Weighted clusters for the spin-1/2 ring-exchange model on the stacked kagome lattice, J = (1, 0.5), K = 0.5

Spins 1/2 sit on the infinite stacked kagome lattice (identical layers directly above each other). Its 3D cell has three sites (A1 to A3), and A2(0,1,0) is A2 shifted by (0,1,0) cells. Each cell's nine bonds form two symmetry classes:
class 1, J₁ = 1: A1–A2, A1–A2(0,1,0), A1–A3, A1–A3(−1,1,0), A2–A3, A2–A3(−1,0,0) (in a layer, making sheets)
class 2, J₂ = 0.5: A1–A1(0,0,1), A2–A2(0,0,1), A3–A3(0,0,1) (between layers, making chains)
H = Σ J Sᵢ·Sⱼ + K Σ R counts each bond once, with K = 0.5 and ħ = 1. Each cell has a term R on the rings A1–A1(0,0,1)–A2(0,0,1)–A2, A1–A1(0,0,1)–A2(0,1,1)–A2(0,1,0), A1–A1(0,0,1)–A3(−1,1,1)–A3(−1,1,0), A1–A1(0,0,1)–A3(0,0,1)–A3, A2–A2(0,0,1)–A3(−1,0,1)–A3(−1,0,0) and A2–A2(0,0,1)–A3(0,0,1)–A3. It is the cyclic permutation of the four spins plus its inverse. Bound the ground-state energy per site, e.

Bounds are rounded outwards (lower ones down, upper ones up), and a tiny safety margin can shift even round values. Unless stated otherwise, gaps and percentages come from the printed numbers.

Let c₁, c₂ be the means of ⟨S·S⟩ over each class and r that of ⟨R⟩ over the rings. Then e = 2c₁ + 0.5 c₂ + r. One bond has S·S = −3/4, 1/4 at total spin 0, 1, with levels −0.75, 0.25 in class 1; −0.375, 0.125 in class 2. R lies between −2 and 2. Term by term, e ≥ −2 × 0.75 − 0.375 − 2 × 1 = −3.8750.

Any state bounds e from above. These repeat a unit along the given cell vectors, perhaps with commuting or disjoint gates on top, so that interval arithmetic can evaluate them on the infinite lattice.
optimized unit | repeated by | e ≤
six unentangled spins | (1,0,0) (0,1,0) (0,0,2) | −0.4455
one 12-site cluster | (1,0,0) (1,−2,1) (0,0,2) | −0.6808
one 12-site cluster joined by one 4-site, two 3-site and one 2-site gate | (1,0,0) (1,−2,1) (0,0,2) | −0.7707

For Anderson's cluster bound, spread one cell's total couplings, 6 for c₁, 1.5 for c₂ and 3 for r, over the matching terms in a cluster, to make an operator W. Averaged over its symmetry copies, ⟨W⟩ = 3e in the ground state, so e ≥ λ/3 for its lowest eigenvalue λ. The weights can be tuned, and other terms added with weights that cancel over equivalent places, since neither changes that average. These are six of 43 clusters tried with tuned weights, each the best trade-off of bound and simplicity in its size range, except V, picked as a weaker contrast:
I, a square with two of its 14 neighbours: A1, A2, A2(0,0,1), A1(0,0,1), A3, A3(0,0,1)
II, a square with four of its 14 neighbours: A1, A2, A2(0,0,1), A1(0,0,1), A3, A3(0,0,1), A3(−1,1,0), A3(−1,1,1)
III, a class-1 triangle with eight of its twelve neighbours: A1, A2, A3, A1(0,−1,0), A3(−1,0,0), A2(0,0,1), A2(0,0,−1), A1(0,0,1), A1(0,0,−1), A3(0,0,1), A3(0,0,−1)
IV, a class-1 triangle with ten of its twelve neighbours: A1, A2, A3, A2(0,0,1), A2(0,0,−1), A1(0,0,1), A1(0,0,−1), A3(0,0,1), A3(0,0,−1), A1(1,−1,0), A3(−1,1,0), A2(1,0,0), A2(0,1,0)
V, A1 with four of its six neighbours and eight further sites: A1, A2, A3, A2(0,1,0), A3(−1,1,0), A2(0,0,1), A2(0,0,−1), A3(0,0,1), A3(0,0,−1), A2(0,1,1), A2(0,1,−1), A3(−1,1,1), A3(−1,1,−1)
VI, a square with six of its 14 neighbours and six further sites: A1, A2, A2(0,0,1), A1(0,0,1), A3, A3(0,0,1), A3(0,0,−1), A3(0,0,2), A1(0,0,−1), A2(0,0,−1), A1(0,0,2), A2(0,0,2), A2(1,0,0), A1(1,−1,0), A2(1,0,1), A1(1,−1,1)

The table has certified lower bounds on e, with the number of free weights in brackets. The gap is from a row's best bound to the best trial state's energy, relative to 1.0207, that state's depth below the infinite-temperature energy 0.25.
cluster | sites | bonds by class | equal weights | tuned weights | added pair terms | added four-site terms | gap | seconds
I | 6 | 6+3 | −1.8751 | none free | none free | none free | 108% | <0.1
II | 8 | 8+4 | −1.9078 | −1.7302 (9) | −1.7204 (12) | −1.6557 (48) | 87% | 0.2
III | 11 | 12+6 | −1.5994 | −1.4815 (7) | −1.4644 (12) | −1.4070 (100) | 62% | 3
IV | 13 | 15+6 | −1.6004 | −1.4500 (8) | −1.4378 (18) | not run | 65% | 0.9
V | 13 | 10+8 | −2.3054 | −2.2684 (2) | −2.1958 (5) | −2.0158 (32) | 122% | 2
VI | 16 | 18+11 | −1.5404 | −1.3484 (14) | −1.3281 (29) | not run | 55% | 25
On VI, tuned weights close 25% of the gap from −1.5404 and added pair terms 2.6%. The 11 sites of III beat the 13 of V by 0.6088.

Number the sites of VI from 1 to 16. Each row's terms share its weight evenly.
for | terms | equal weight | mean in a ground state of that W | tuned weight
c₁ | 1–2, 3–4 | 2/3 | −0.235 | −0.136
c₁ | 1–5, 2–5, 3–6, 4–6 | 4/3 | −0.229 | 2.001
c₁ | 5–13, 5–14, 6–15, 6–16 | 4/3 | −0.195 | 4.006
c₁ | 7–9, 7–10, 8–11, 8–12 | 4/3 | −0.245 | −0.301
c₁ | 9–10, 11–12 | 2/3 | −0.257 | −0.089
c₁ | 13–14, 15–16 | 2/3 | −0.250 | 0.519
c₂ | 1–4, 2–3 | 3/11 | −0.142 | −0.076
c₂ | 1–9, 2–10, 3–12, 4–11 | 6/11 | −0.154 | 0.08
c₂ | 5–6 | 3/22 | 0.086 | 0.655
c₂ | 5–7, 6–8 | 3/11 | 0.045 | 0.963
c₂ | 13–15, 14–16 | 3/11 | −0.229 | −0.122
r | 1–4–3–2 | 0.25 | −0.759 | 0.253
r | 4–11–12–3, 9–1–2–10 | 0.5 | −1.439 | 0.147
r | 1–4–6–5, 2–3–6–5 | 0.5 | −0.516 | 1.009
r | 3–12–8–6, 4–11–8–6, 9–1–5–7, 10–2–5–7 | 1 | −1.032 | 1.05
r | 13–15–6–5, 14–16–6–5 | 0.5 | −0.791 | 0.559
r | 14–16–15–13 | 0.25 | −1.915 | −0.018
Equal weights let r be −1.915 on 14–16–15–13 but −0.516 on the equivalent 1–4–6–5. Tuning gives these two terms the weights −0.018 and 0.50, and both means become −0.891 in a mixture of the tuned W's lowest states. For total Sᶻ = 0, 1, 2, 3, 4, W's lowest levels are −4.0461, −4.0451, −4.0451, −3.9744, −3.9744, and no other sector goes below the least of them. With these rounded weights, interval Cholesky factorization proves W ≥ −4.0461, so e ≥ −1.3487. The table's −1.3484 comes from a separate certificate, with the weights tuned to seven decimals.

That optimum still tells apart operators that the lattice makes equivalent. Added terms equalize the sets (a), (b) and (c) in turn, each the best of up to four tried, using eleven of the 15 further free weights.
set | added terms | mean just before its turn | weight
(a) | S·S on 1–3, 2–4 | 0.013 | −0.039
(a) | S·S on 1–6, 2–6, 3–5, 4–5 | 0.007 | −0.413
(a) | S·S on 1–7, 2–7, 3–8, 4–8 | −0.002 | −0.071
(a) | S·S on 1–10, 2–9, 3–11, 4–12 | 0.015 | −0.188
(a) | S·S on 5–9, 5–10, 6–11, 6–12 | 0.049 | 0.584
(a) | S·S on 5–15, 5–16, 6–13, 6–14 | 0.029 | 0.308
(a) | S·S on 7–13, 7–14, 8–15, 8–16 | 0.009 | −0.064
(a) | S·S on 13–16, 14–15 | −0.009 | −0.117
(b) | S·S on 1–11, 2–12, 3–10, 4–9 | −0.118 | −0.444
(b) | S·S on 5–8, 6–7 | −0.043 | 0.444
(c) | S·S on 1–8, 2–8, 3–7, 4–7 | 0.024 | −0.004
(c) | S·S on 1–12, 2–11, 3–9, 4–10 | −0.057 | −0.28
(c) | S·S on 5–11, 5–12, 6–9, 6–10 | 0.037 | −0.038
(c) | S·S on 7–15, 7–16, 8–13, 8–14 | 0.059 | 0.322
The 17 earlier weights are now −0.077, 2.117, 3.917, −0.275, −0.1, 0.418, −0.162, 0.105, 0.601, 0.971, −0.015, 0.256, 0.219, 0.956, 1.025, 0.557, −0.013. With this rounding, W ≥ −3.9928, so e ≥ −1.3310, a gain of 0.0177. With unrounded weights, the three steps bring 36.5%, 28.9% and 34.6% of the gain. The table's −1.3281 comes from a separate certificate, with all 29 free weights tuned to seven decimals.

The best lower bound is the table's entry for VI with added pair terms, whose certificate isn't printed. So −1.3281 ≤ e ≤ −0.7707, which is 0.3252 to 0.8826 below the unentangled state's −0.4455. Diagonalizing 18 sites with periods (1,0,2) (1,−1,−2) (0,1,−2) gives an uncertified −1.1186.
uncertified mean | optimum of cluster VI | best trial state | difference × coefficient in e
c₁ | −0.1972 | −0.1688 | 0.0568
c₂ | −0.1237 | −0.1136 | 0.0051
r | −0.8718 | −0.3764 | 0.4954
The last column adds up to 0.5573, which differs from cluster VI's gap of 0.5574 owing to rounding.

Retuning cluster IV, without added terms, at other values of K gives these bounds, beside its uncertified means:
K | e ≥ | c₁ | c₂ | r
−0.1 | −0.6945 | −0.20 | −0.29 | 0.70
0.1 | −0.6833 | −0.22 | −0.16 | −0.87
0.3 | −1.0577 | −0.20 | −0.14 | −0.97
0.7 | −1.8482 | −0.19 | −0.14 | −1.00
0.9 | −2.2498 | −0.18 | −0.15 | −1.01
1.3 | −3.0578 | −0.18 | −0.15 | −1.01
Used as a trial state at another K, the original ground state has energy e + (2r)(K − 0.5), which can't be below that row's bound. Since e ≤ −0.7707, K = 1.3 gives r ≥ (−3.0578 + 0.7707)/1.6 ≥ −1.430 and K = 0.1 gives r ≤ (−0.6833 + 0.7707)/(−0.8) ≤ −0.109.